Choosing moments to bound the energy of an 11-site piece of the triangular lattice in the extended Hubbard model

The sites, with one orbital each, lie on a triangular grid:

     1       2
   3   4       5
 6   7   8   9  10
          11

The 16 nearest-neighbour bonds are 3–4, 6–7–8–9–10, 1–3, 1–4, 2–5, 3–6, 3–7, 4–7, 4–8, 5–9, 5–10, 8–11 and 9–11. The Hamiltonian is H = −t Σ hᵢⱼ + U Σ nᵢ↑nᵢ↓ + V Σ (nᵢ − 1)(nⱼ − 1), where hᵢⱼ = Σσ (c†ᵢσ cⱼσ + h.c.) hops along a bond. Here t = −1, U = 4 and V = 2 on the bonds, so energies are in units of |t|.

E₀ is the lowest energy of this finite lattice model with 10 electrons. Which of nine families of constraints raise a lower bound on it most cheaply?

Bounds are rounded outwards (lower ones down, upper ones up), and in the table of candidates, shares between 1.5% and 2% are rounded down. Unless stated otherwise, gaps and percentages come from the printed numbers.

The one-electron levels are −1.934, −1.618, −1.573, −1.376, −1.285, −0.166, 0.213, 0.618, 1.255, 2.493 and 3.373, so 10 free electrons close a shell below a gap of 1.119, at a total of −15.57. With the interaction, the best determinant found, which breaks spin symmetry with |n↑ − n↓| up to 0.40, gives E₀ ≤ −10.720, and a Lanczos vector of spin 0 over 213,444 determinants gives E₀ ≤ −11.910. Their difference, 1.190, serves as the correlation energy.

A ground state makes the matrix ⟨A†B⟩ positive semidefinite for A, B in any list of operators, and has ⟨A†(Σnᵢ − 10)⟩ = 0, so the least ⟨H⟩ under these conditions is a lower bound. The first list has 1, cᵢσ, nᵢ, nᵢ↑nᵢ↓, cᵢ↑cᵢ↓, the spins Sᵢ and their adjoints. Averaging over spin rotations and the symmetry (1↔6, 4↔7) leaves 289 unknown moments, and the bound is −16.412. No state has the optimal moments found. They make site 1 empty, single and double with probabilities p₀ = 0.015, p₁ = 0.985 and p₂ = 0.000, for which Cauchy–Schwarz limits √(⟨h₁₃⟩² + ⟨h₁₄⟩²) to √(8p₁)(√p₀ + √p₂) = 0.34, yet they have √(1.282² + 1.090²) = 1.68.

At site 5 the equations of motion are
  [c₅↑, H] = c₂↑ + c₉↑ + c₁₀↑ + 4n₅↓c₅↑ + φc₅↑,
  [n₅↓c₅↑, H] = 4n₅↓c₅↑ + φn₅↓c₅↑ + (n₅↓c₂↑ − S⁻₅c₂↓ + c†₂↓c₅↑c₅↓) + (n₅↓c₉↑ − S⁻₅c₉↓ + c†₉↓c₅↑c₅↓) + (n₅↓c₁₀↑ − S⁻₅c₁₀↓ + c†₁₀↓c₅↑c₅↓),
where φ = 2(n₂ − 1) + 2(n₉ − 1) + 2(n₁₀ − 1) is the potential of the other sites.
They suggest some of these nine candidates, each taken together with adjoints, spin-rotated images and i ↔ j:
- Hubbard operators: nᵢ↓cᵢ↑ on the 11 sites
- bond hops: c†ᵢσ cⱼσ′ on the 16 bonds
- bond pairs: cᵢσ cⱼσ′ on the 16 bonds
- spin-dressed electrons: Sᶻᵢcⱼ↑ + S⁻ᵢcⱼ↓ on the 16 bonds
- charge-dressed electrons: nᵢcⱼ↑ on the 16 bonds
- spin twists: Sᵢ×Sⱼ on the 16 bonds
- assisted hops: Σσ (nᵢ,−σ − ½)c†ᵢσ cⱼσ on the 16 bonds
- distant spin dressings: Sᶻᵢcₖ↑ + S⁻ᵢcₖ↓ on the 16 pairs i, k two bonds apart
- two-site density matrices: ρ ⪰ 0 on the 16 bonds

Each round tries every candidate left. The table gives the share of the remaining gap that it closes, and in brackets the moments that it adds. Of those that close at least 2% and a third of the round's largest share, the best per added moment is kept. A row ends when its family is kept, and too large means over 3500 moments. Nothing tried in round 6 reaches 2%, so we stop there. Figures for sets whose bounds aren't printed use unrounded values.

candidate | round 1 | round 2 | round 3 | round 4 | round 5 | round 6
Hubbard operators | 28% (115)
bond hops | 79% (537) | 72% (514)
bond pairs | 31% (261) | 8% (238) | 21% (167)
spin-dressed electrons | 0% (477) | 4% (597) | 15% (533) | 8% (533) | 26% (908)
charge-dressed electrons | 36% (467) | 67% (587) | 25% (523) | 19% (523)
spin twists | 0% (69) | 0% (69) | 0.4% (203) | 1% (203) | 0.4% (203) | 0.4% (154)
assisted hops | 16% (1002) | 5% (955) | 29% (1309) | 18% (1309) | 22% (1197) | too large
distant spin dressings | 0% (479) | 1.8% (620) | 5% (557) | 1.7% (557) | 7% (1039) | too large
two-site density matrices | 13% (35) | 6% (0) | 5% (0) | 0.4% (0) | 1% (0) | 0.3% (0)

round | added | moments | largest block | seconds for the kept set | E₀ ≥ | gap/correlation energy
1 | Hubbard operators | 404 | 18 | 0.1 | −15.172 | 274%
2 | bond hops | 918 | 41 | 0.7 | −12.829 | 77%
3 | bond pairs | 1085 | 41 | 1.3 | −12.633 | 61%
4 | charge-dressed electrons | 1608 | 41 | 2.0 | −12.496 | 49%
5 | spin-dressed electrons | 2516 | 64 | 6.4 | −12.342 | 36%

The spin-dressed electrons work together with the charge-dressed electrons: they raise the bound by 0.058 in round 4, but by 0.154 in round 5. Once the bond hops are in, the gain from charge-dressed electrons falls from 2.169 to 0.234. Leaving one family out of the final set multiplies its gap by 1.34 (Hubbard operators), 1.53 (bond hops), 1.15 (bond pairs), 1.54 (charge-dressed electrons) and 1.36 (spin-dressed electrons).

Here are some uncertified moments of the optima found, beside the symmetry-averaged trial state's. Some spin correlations are left out.

moment | round 1 | round 2 | round 5 | trial state
⟨n₁⟩ | 0.786 | 0.799 | 0.798 | 0.806
⟨n₂⟩ | 0.706 | 0.720 | 0.716 | 0.711
⟨n₃⟩ | 1.104 | 1.111 | 1.124 | 1.126
⟨n₄⟩ | 0.975 | 0.955 | 0.956 | 0.954
⟨n₅⟩ | 1.015 | 1.012 | 1.034 | 1.039
⟨n₈⟩ | 0.965 | 0.976 | 1.000 | 1.023
⟨n₉⟩ | 1.076 | 1.097 | 1.107 | 1.130
⟨n₁↑n₁↓⟩ | 0.085 | 0.063 | 0.069 | 0.089
⟨n₂↑n₂↓⟩ | 0.054 | 0.043 | 0.042 | 0.045
⟨n₃↑n₃↓⟩ | 0.279 | 0.247 | 0.264 | 0.277
⟨n₄↑n₄↓⟩ | 0.208 | 0.158 | 0.173 | 0.185
⟨n₅↑n₅↓⟩ | 0.236 | 0.209 | 0.225 | 0.230
⟨n₈↑n₈↓⟩ | 0.238 | 0.207 | 0.224 | 0.238
⟨n₉↑n₉↓⟩ | 0.292 | 0.267 | 0.283 | 0.303
⟨h₁₃⟩ | −1.198 | −1.114 | −1.149 | −1.220
⟨h₁₄⟩ | −0.990 | −0.964 | −0.931 | −0.970
⟨h₂₅⟩ | −1.560 | −1.503 | −1.514 | −1.548
⟨h₃₄⟩ | −0.503 | −0.478 | −0.440 | −0.368
⟨h₄₇⟩ | −0.827 | −0.720 | −0.759 | −0.785
⟨h₄₈⟩ | −0.985 | −0.936 | −0.923 | −0.962
⟨h₅₉⟩ | −0.697 | −0.690 | −0.660 | −0.634
⟨S₁·S₃⟩ | – | – | −0.221 | −0.216
⟨S₁·S₄⟩ | – | – | −0.128 | −0.124
⟨S₂·S₅⟩ | – | – | −0.347 | −0.350
⟨S₃·S₄⟩ | – | – | 0.001 | 0.012
⟨S₄·S₇⟩ | – | – | −0.070 | −0.051
⟨S₄·S₈⟩ | – | – | −0.114 | −0.117

With the multipliers checked in interval arithmetic, the families kept give −12.342 ≤ E₀ ≤ −11.910. For other values of V, here is the bracket with the first list and Hubbard operators, and the share of it that one more family closes.

V | 0 | 0.5 | 1 | 4
E₀ ≤ | −8.823 | −9.393 | −10.077 | −18.230
E₀ ≥ | −10.233 | −11.138 | −12.224 | −24.887
bond hops | 21% | 39% | 53% | 62%
bond pairs | 0% | 5% | 6% | 12%
spin-dressed electrons | 66% | 42% | 23% | 4%
charge-dressed electrons | 18% | 40% | 55% | 54%
spin twists | 0% | 0% | 0% | 0%
assisted hops | 7% | 11% | 10% | 5%
distant spin dressings | 19% | 12% | 7% | 0.4%
two-site density matrices | 9% | 10% | 7% | 3%